The 5dδ level of ClC²²⁺ at R = 3 bohr

An electron in ℝ³ has H = −½Δ − 17/r_A − 6/r_B in atomic units, with A and B fixed 3 apart. In ξ = (r_A+r_B)/3 and η = (r_B−r_A)/3, 5dδ has axial angular momentum m = 2, 2 nodes in ξ and no node in η. We enclose the 5dδ eigenvalue E.

Bounds are rounded outwards (lower ones down, upper ones up). Gaps and percentages come from the printed numbers, unless stated otherwise.

At R = 0 the level is the 5d state of charge 23, at −529/50. At large R, 5dδ becomes A's n = 5 parabolic state with n₁ = 2, n₂ = 0, at −289/50. The multipole series −289/50 − 6/R + 90/(17R²) estimates −7.192, without proof.

With E = −(2/9)p², 2r_Ar_B(H−E) splits into
X = −∂(ξ²−1)∂ + 4/(ξ²−1) + p²(ξ²−1) − 69ξ on ξ > 1 and Y = −∂(1−η²)∂ + 4/(1−η²) + p²(1−η²) − 33η on |η| < 1.
Let α be X's third eigenvalue, and β Y's lowest. Both grow with p, and they cancel at the p of 5dδ. So any p and λ with α ≥ λ ≥ −β prove E ≥ −(2/9)p², and the reverse inequalities prove the reverse.

For a lower bound take p = 5.75 and λ = −7, and put ν = 69/2p = 6 and x = 11.5(ξ−1). Expand in Laguerre functions, f = x e^(−x/2) Σ cₖLₖ⁽²⁾(x), whose squared norms go as the binomials C(k+2,2). X is the diagonal 23(k+3/2) − ν(ν−1) − 69, plus D†D with D = x d/dx + x/2 − 5, minus 23/(x+23). D†D is a sum of squares that link neighbouring k. The last term is −1 plus more squares, since f²x/(x+23) is the minimum of (f−d)² + xd²/23 over a second series d with coefficients dₖ. Dropping the squares that reach k ≥ 4 can only lower X + 7. It leaves a diagonal tail ≥ 33.5 and this form, exact in the proof and rounded here:
−58.5c₀² − 106.5c₁² − 75c₂² + 105c₃² + (4c₀ + 3c₁)² + 3(3c₁ + 4c₂)² + 6(2c₂ + 5c₃)² + (c₀ − d₀)² + 3(c₁ − d₁)² + 6(c₂ − d₂)² + 10(c₃ − d₃)² + 0.1304(d₀ − d₁)² + 0.5217(d₁ − d₂)² + 1.304(d₂ − d₃)².
Gaussian elimination, here and below on the exact form, gives the pivots 1.13 (d₀), −42.4 (c₀), 3.64 (d₁), −66.6 (c₁), 7.75 (d₂), 17.4 (c₂), 11.0 (d₃), 54.8 (c₃). Each negative one counts an eigenvalue under λ, and with 2 negative pivots, α ≥ −7.

On series Σ (2l+1)uₗPₗ⁽²⁾(η) of associated Legendre functions, Y − 7 has the form Σ C(l+2,4)[(2l+1)(l²+l−40)uₗ² + 33(l+3)(uₗ−uₗ₊₁)² + 33.0625(l+3)(l+4)(uₗ−uₗ₊₂)²/(2l+3)]. Dropping the squares that reach l ≥ 10 leaves a tail ≥ 70 and this symmetric 8×8 band matrix:
l | diagonal | to l+1 | to l+2 | pivot
2 | 136.7 | −165 | −141.7 | 137
3 | 946.5 | −990 | −771.5 | 747
4 | 4421 | −3465 | −2525 | 2471
5 | 16035 | −9240 | −6409 | 6437
6 | 48261 | −20790 | −13886 | 15206
7 | 125975 | −41580 | −26956 | 40242
8 | 245936 | −76230 | – | 99733
9 | 416686 | – | – | 241133
With no negative pivot, β ≥ 7 and E ≥ −(2/9)(5.75)² ≥ −7.35.

For an upper bound keep every square, but set the coefficients with k ≥ 4 or l ≥ 10 to zero, which can only raise α and β. At p = 5.7, λ = −7 and ν = 115/19, X + 7 gives
−59.38c₀² − 109.7c₁² − 82.69c₂² + 90.18c₃² + (4.053c₀ + 3c₁)² + 3(3.053c₁ + 4c₂)² + 6(2.053c₂ + 5c₃)² + 10(1.053c₃)² + (c₀ − d₀)² + 3(c₁ − d₁)² + 6(c₂ − d₂)² + 10(c₃ − d₃)² + 0.1316(d₀ − d₁)² + 0.5263(d₁ − d₂)² + 1.316(d₂ − d₃)² + 2.632d₃²,
with pivots 1.13 (d₀), −42.8 (c₀), 3.64 (d₁), −68.9 (c₁), 7.77 (d₂), 11.1 (c₂), 13.6 (d₃), −82.4 (c₃), so α < −7. Y − 7 gives Σ C(l+2,4)[(2l+1)(l²+l−40)uₗ² + 33(l+3)(uₗ−uₗ₊₁)² + 32.49(l+3)(l+4)(uₗ−uₗ₊₂)²/(2l+3)], which is about −69102 at (u₂, u₃, u₄, u₅, u₆, u₇, u₈, u₉) = (200, 117, 58, 25, 9, 3, 1, 0). So β < 7 and E < −7.22.

Keeping N Laguerre and L Legendre terms, and tuning p, gives these bounds on E. The spreads are the distances between the two bounds on α, and on β, at the true p.
N | L | α spread | β spread | lower | upper | gap/(−E) | time
0 | 0 | – | – | −14.1 | none | – | 7 ms
4 | 2 | 0.08 | 43 | −11.6 | −6.1 | 76% | 9 ms
4 | 4 | 0.08 | 18 | −9.27 | −7.04 | 31% | 6 ms
4 | 6 | 0.08 | 2 | −7.52 | −7.25 | 3.7% | 7 ms
4 | 8 | 0.08 | 0.05 | −7.289 | −7.275 | 0.19% | 7 ms
5 | 10 | 5×10⁻⁷ | 0.0006 | −7.279005 | −7.278946 | 0.00081% | 7 ms
5 | 12 | 5×10⁻⁷ | 3×10⁻⁶ | −7.27895075 | −7.27895039 | 4.9×10⁻⁶% | 6 ms
The first row, with no squares, solves 14p + 34.5/p − 1190.25/p² = 97. With long cuts but one whole group of squares omitted, the bound is −9.35 without p²(1−η²) (28% too low), −8.46 without D†D (16% too low), −8.23 without 33(1−η) (13% too low) and −7.300 without the differences of the dₖ (0.29% too low). The estimate −7.192 was 1.2% too high.

Uncertified, the eigenfunctions of X and Y for 5dδ have ⟨ξ⟩ = 1.619, ⟨ξ²⟩ = 2.857, ⟨η⟩ = 0.760 and ⟨η²⟩ = 0.597. So ⟨1/r_A⟩ = (2/3)(1.619 + 0.760)/(2.857 − 0.597) = 0.702, ⟨1/r_B⟩ = (2/3)(1.619 − 0.760)/(2.857 − 0.597) = 0.253. Their unrounded values give ⟨−½Δ⟩ = 6.17 and, by the virial theorem, dE/dR = 0.37.

Changing the number of ξ nodes from 2, cuts that reach a gap of 0.01% before rounding give:
level | ξ, η nodes | p | N | L | E
3dδ | 0, 0 | 9.0 | 3 | 12 | [−18.032, −18.031]
4dδ | 1, 0 | 7.0 | 4 | 10 | [−10.778, −10.777]
5dδ | 2, 0 | 5.7 | 5 | 9 | [−7.2796, −7.2789]
6dδ | 3, 0 | 4.9 | 6 | 9 | [−5.2873, −5.2871]
7dδ | 4, 0 | 4.3 | 7 | 8 | [−4.0305, −4.0302]
Written as −529/(2(n−δ)²), their midpoints have the quantum defects δ ≈ −0.830, −0.954, −1.028, −1.073 and −1.101.